Spectral gap of a quantum graph with 14 vertices and 17 wires

The wires are AB, AC, AJ, BD, BK, CE, CL, DG, DM, EF, EG, EI, FH, FI, GI, HI, HN of length 1. The Hamiltonian is −d²/dx², with ψ continuous and outgoing slopes that add up to zero at each vertex, so λ₁ = 0. Bound the gap λ₂. How far does it fall when a wire is cut at its midpoint?

Bounds are rounded outwards (lower ones down, upper ones up). Percentages and ratios come from the printed bounds.

Cutting AJ, BK, CL, DM or HN disconnects the graph, so rearrangement compares it only with an interval of the same length 17 (Nicaise): λ₂ ≥ π²/289 ≥ 0.0341.

From above, take ψ linear on each wire, with A = −9, B = −9, C = −3, D = −5, E = 4, F = 8, G = 2, H = 10, I = 7, J = −10, K = −11, L = −4, M = −6, N = 11.

wire | ℓ | ∫ψ′² | ∫ψ | ∫ψ²
AB | 1 | 0 | −9 | 81
AC | 1 | 36 | −6 | 39
AJ | 1 | 1 | −19/2 | 271/3
BD | 1 | 16 | −7 | 151/3
BK | 1 | 4 | −10 | 301/3
CE | 1 | 49 | 1/2 | 13/3
CL | 1 | 1 | −7/2 | 37/3
DG | 1 | 49 | −3/2 | 19/3
DM | 1 | 1 | −11/2 | 91/3
EF | 1 | 16 | 6 | 112/3
EG | 1 | 4 | 3 | 28/3
EI | 1 | 9 | 11/2 | 31
FH | 1 | 4 | 9 | 244/3
FI | 1 | 1 | 15/2 | 169/3
GI | 1 | 25 | 9/2 | 67/3
HI | 1 | 9 | 17/2 | 73
HN | 1 | 1 | 21/2 | 331/3
all | 17 | 226 | 3 | 2506/3

With its mean removed, λ₂ ≤ 226/(2506/3 − 3²/17) = 11526/42575 ≤ 0.2708.

On all such functions, ∫ψ′² − 0.24∫ψ² has the diagonal (2.76, 2.76, 2.76, 2.76, 3.68, 2.76, 2.76, 2.76, 3.68, 0.92, 0.92, 0.92, 0.92, 0.92) and the off-diagonals −1.04 for ℓ = 1. Of its pivots 2.76, 2.37, 2.30, 2.29, 3.21, 2.42, 1.88, 2.30, −0.124, 1.00, 0.819, 0.996, 0.619, 0.155, one is negative, so these functions' gap exceeds 0.24. The rest of a general ψ vanishes at the vertices, adds its energy without a cross term, and costs at least π². By Cauchy–Schwarz, 1/λ₂ ≤ 1/0.24 + 1/π², so λ₂ ≥ 0.2343. Dividing the wires into equal elements, the same two arguments give:

length | nodes | lower | upper | width/upper | time
1 | 14 | 0.2610 | 0.2682 | 2.7% | 1 ms
1/2 | 31 | 0.2620 | 0.2639 | 0.72% | 2 ms
1/4 | 65 | 0.26229 | 0.26273 | 0.17% | 4 ms
1/8 | 133 | 0.26234 | 0.26246 | 0.046% | 10 ms

On a wire of length ℓ, a solution of energy k² is fixed by its end values, which allows an exact count. The number of levels below k² is Σ⌊kℓ/π⌋ plus the number of negative Gaussian pivots of the vertex matrix with diagonal Σ cot kℓ and off-diagonals −1/sin kℓ.

Here every kℓ is below π, so only the pivots count.

k | pivots, A to N | count
0.51221 | 5.34, 4.56, 4.42, 4.39, 6.17, 4.66, 3.56, 4.42, −0.704, 1.12, 1.09, 1.65, 1.09, 0.00012 | 1
0.51222 | 5.34, 4.56, 4.42, 4.39, 6.17, 4.66, 3.56, 4.42, −0.704, 1.12, 1.09, 1.65, 1.09, −1.3×10⁻⁵ | 2

The count alone gives 0.262359 ≤ λ₂ ≤ 0.262370, and its lower bound is 7.7 times the first one.

A cut only removes a constraint, so it cannot raise λ₂. The same count is repeated for each wire that lies on a loop.

cut | trial ψ at its vertices | new λ₂ ≥ | new λ₂ ≤ | change of midpoint
CE | −3, 4 | 0.089124 | 0.089126 | −66%
DG | −5, 2 | 0.094840 | 0.094841 | −64%
AC | −9, −3 | 0.11629 | 0.11630 | −56%
GI | 2, 7 | 0.20246 | 0.20247 | −23%
BD | −9, −5 | 0.12572 | 0.12573 | −52%
EF | 4, 8 | 0.21794 | 0.21795 | −17%
EI | 4, 7 | 0.24141 | 0.24142 | −8.0%
HI | 10, 7 | 0.22502 | 0.22503 | −14%
EG | 4, 2 | 0.25186 | 0.25187 | −4.0%
FH | 8, 10 | 0.24464 | 0.24465 | −6.8%
FI | 8, 7 | 0.25954 | 0.25955 | −1.1%
AB | −9, −9 | 0.15127 | 0.15128 | −42%

Among these, the largest fall is 66%, for CE.